Relaxation rate of a facilitated spin chain

In equilibrium the sites of an infinite chain independently hold 0 or 1, with probabilities 1/4 and 3/4. Site i is redrawn at rate 1 if at least one of the sets {i − 1, i + 1}, {i + 1, i + 2} and {i − 1, i + 2, i + 3} holds only 1's, and is frozen otherwise. Bound the generator's gap Δ.

All bounds are rounded outwards (lower ones down, upper ones up). The percentage width comes from the printed bounds, as does the percentage after “at least”, which is rounded down.

Minus the generator is H = Σhᵢ, where hᵢ = g(1 − average over site i), and the rate g depends on the context, which is written with a dot for that site. A site with 111 on its right is always mobile, so that string can spread to free any site, and only constants are invariant.

On 2 free sites (in parentheses) between fixed ones, the nonzero blocks of H are
0(00,01,10,11)110 (and 1 more with this spectrum): [[3,−3,0,0], [−1,4,0,−3], [0,0,3,−3], [0,−1,−1,2]]/4, eigenvalues 0, 1/2, 1, 3/2
0(01,10,11)100 (and 4 more with this spectrum): [[3,0,−3], [0,3,−3], [−1,−1,2]]/4, eigenvalues 0, 3/4, 5/4
0(10,11)011 (and 3 more with this spectrum): [[3,−3], [−1,1]]/4, eigenvalues 0, 1
1(00,01,10,11)110 (and 1 more with this spectrum): [[6,−3,−3,0], [−1,4,0,−3], [−1,0,4,−3], [0,−1,−1,2]]/4, eigenvalues 0, 1 (×2), 2

On 3 free sites, the slowest blocks of H are
0(000,001,010,011,100,101,110,111)110 (and 1 more with this spectrum): [[3,−3,0,0,0,0,0,0], [−1,4,0,−3,0,0,0,0], [0,0,3,−3,0,0,0,0], [0,−1,−1,5,0,0,0,−3], [0,0,0,0,6,−3,−3,0], [0,0,0,0,−1,4,0,−3], [0,0,0,0,−1,0,4,−3], [0,0,0,−1,0,−1,−1,3]]/4, characteristic polynomial x(x − 1)²(256x⁵ − 1536x⁴ + 3392x³ − 3360x² + 1449x − 216), eigenvalues 0, 0.323, 0.566, 1 (×2), 1.23, …
0(001,010,011,101,110,111)100 (and 1 more with this spectrum): [[3,0,−3,0,0,0], [0,3,−3,0,0,0], [−1,−1,5,0,0,−3], [0,0,0,3,0,−3], [0,0,0,0,3,−3], [0,0,−1,−1,−1,3]]/4, characteristic polynomial x(4x − 3)²(4x − 5)(4x² − 9x + 3), eigenvalues 0, (9 − √33)/8, 3/4 (×2), 5/4, (9 + √33)/8
0(010,011,101,110,111)011: [[3,−3,0,0,0], [−1,4,0,0,−3], [0,0,3,0,−3], [0,0,0,3,−3], [0,−1,−1,−1,3]]/4, characteristic polynomial x(4x − 3)(64x³ − 208x² + 204x − 57), eigenvalues 0, 0.478, 3/4, 1.14, 1.63

Upper bounds. A test function Σₓe^(ikx)uₓ gives Δ ≤ f/S, its Dirichlet form over its variance, per site. Below, [w] is 1 where the string w occurs and 0 elsewhere. For u = [000000] at k = 0, f sums probability × rate × |change|² over one direction of each move that contributes: 00000(1→0)11 27/65536 × 1/4 × 1. S is the Fourier sum of the covariances at all distances, and both come from unrounded values. The best few distinct bounds from each length of string, with k the best multiple of π/2 or π/3 for each u:
u | mean | covariance at distance 0, 1, … | k | S | f | Δ ≤
[0] | 1/4 | 3/16 | 0 | 3/16 | 621/4096 | 207/256
[00] | 1/16 | 15/256, 3/256 | 0 | 21/256 | 189/4096 | 9/16
[10] | 3/16 | 39/256, −9/256 | π | 57/256 | 189/1024 | 63/76
[000] | 1/64 | 63/4096, 15/4096, 3/4096 | 0 | 99/4096 | 27/4096 | 3/11
[100] | 3/64 | 183/4096, −9/4096, −9/4096 | π/2 | 201/4096 | 81/2048 | 54/67
[0000] | 1/256 | 255/65536, 63/65536, 15/65536, 3/65536 | 0 | 417/65536 | 27/16384 | 36/139
[00000] | 1/1024 | 0.000976, 0.000243, 0.0000601, 0.0000143, … | 0 | 1695/1048576 | 27/65536 | 144/565
[000000] | 1/4096 | 0.000244, 0.0000610, 0.0000152, 3.76×10⁻⁶, … | 0 | 6813/16777216 | 27/262144 | 192/757
Optimizing u on 2, 3, 7, 9 sites (2, 4, 64, 256 parameters, 0.2 s) gives Δ ≤ 0.554, 0.262, 0.159, 0.146 at k = 0.

Lower bounds. Let εₘ be the least nonzero level of m consecutive terms with the worst fixed boundary. Terms more than 3 apart commute, so their products are ≥ 0, and ‖h‖ ≤ 1. Squaring the block and adding its translates, as Knabe did, then gives Δ ≥ (mεₘ − 3²)/(m − 3), which no length below makes positive. More flexibly, a semidefinite program makes Σᵢⱼhᵢhⱼ/(m − |i − j|) − γΣhᵢ/m + Y⊗1 − 1⊗Y ≥ 0 on the block, where Y acts on the excited states of m − 1 terms, within each class of strings that they connect. Over all translates Y cancels and only distant products are missing, so H² ≥ γH and Δ ≥ γ.
m | largest matrix | εₘ ≥ | that boundary | unknowns in Y | γ | seconds
4 | 16 | 0.2448 | 0…110 | 213 | 0.0767 | 0.2
5 | 32 | 0.2051 | 0…110 | 948 | 0.106 | 0.7
6 | 64 | 0.1824 | 0…110 | 4000 | 0.113 | 17
7 | 128 | 0.1680 | 0…110 | – | not run | 0.07
8 | 256 | 0.1581 | 0…110 | – | not run | 0.3

What mattered at m = 5. Each version of that inequality is limited by a worst block state (uncertified), whose products at distance 0, 1, … add up to about the best γ, in units of its energy. With Y = 0 it has 18, 14, 28, 26, 14% of its energy on successive terms (averaged over degenerate states), whereas Y forces equal shares.
version | % of its energy in the leading contexts | products by distance | γ
Y = 0 | 0·111: 43, 1·011: 25, 1·111: 23, 1·110: 6, the rest: 3 | 1.000, 0.096, −0.817, −0.511, 0.009 | none
no products beyond distance 3 | 0·111: 63, 0·110: 14, 1·011: 12, 1·111: 7, the rest: 4 | 1.0000, −0.3824, −0.4996, −0.0315 | 0.0864
full | 0·111: 70, 0·110: 13, 1·011: 8, 1·111: 5, the rest: 4 | 1.000, −0.481, −0.398, −0.021, 0.006 | 0.106

So 0.113 ≤ Δ ≤ 0.146, a width of 23% of the upper bound. The level ε₈ exceeds Δ by at least 8.2%.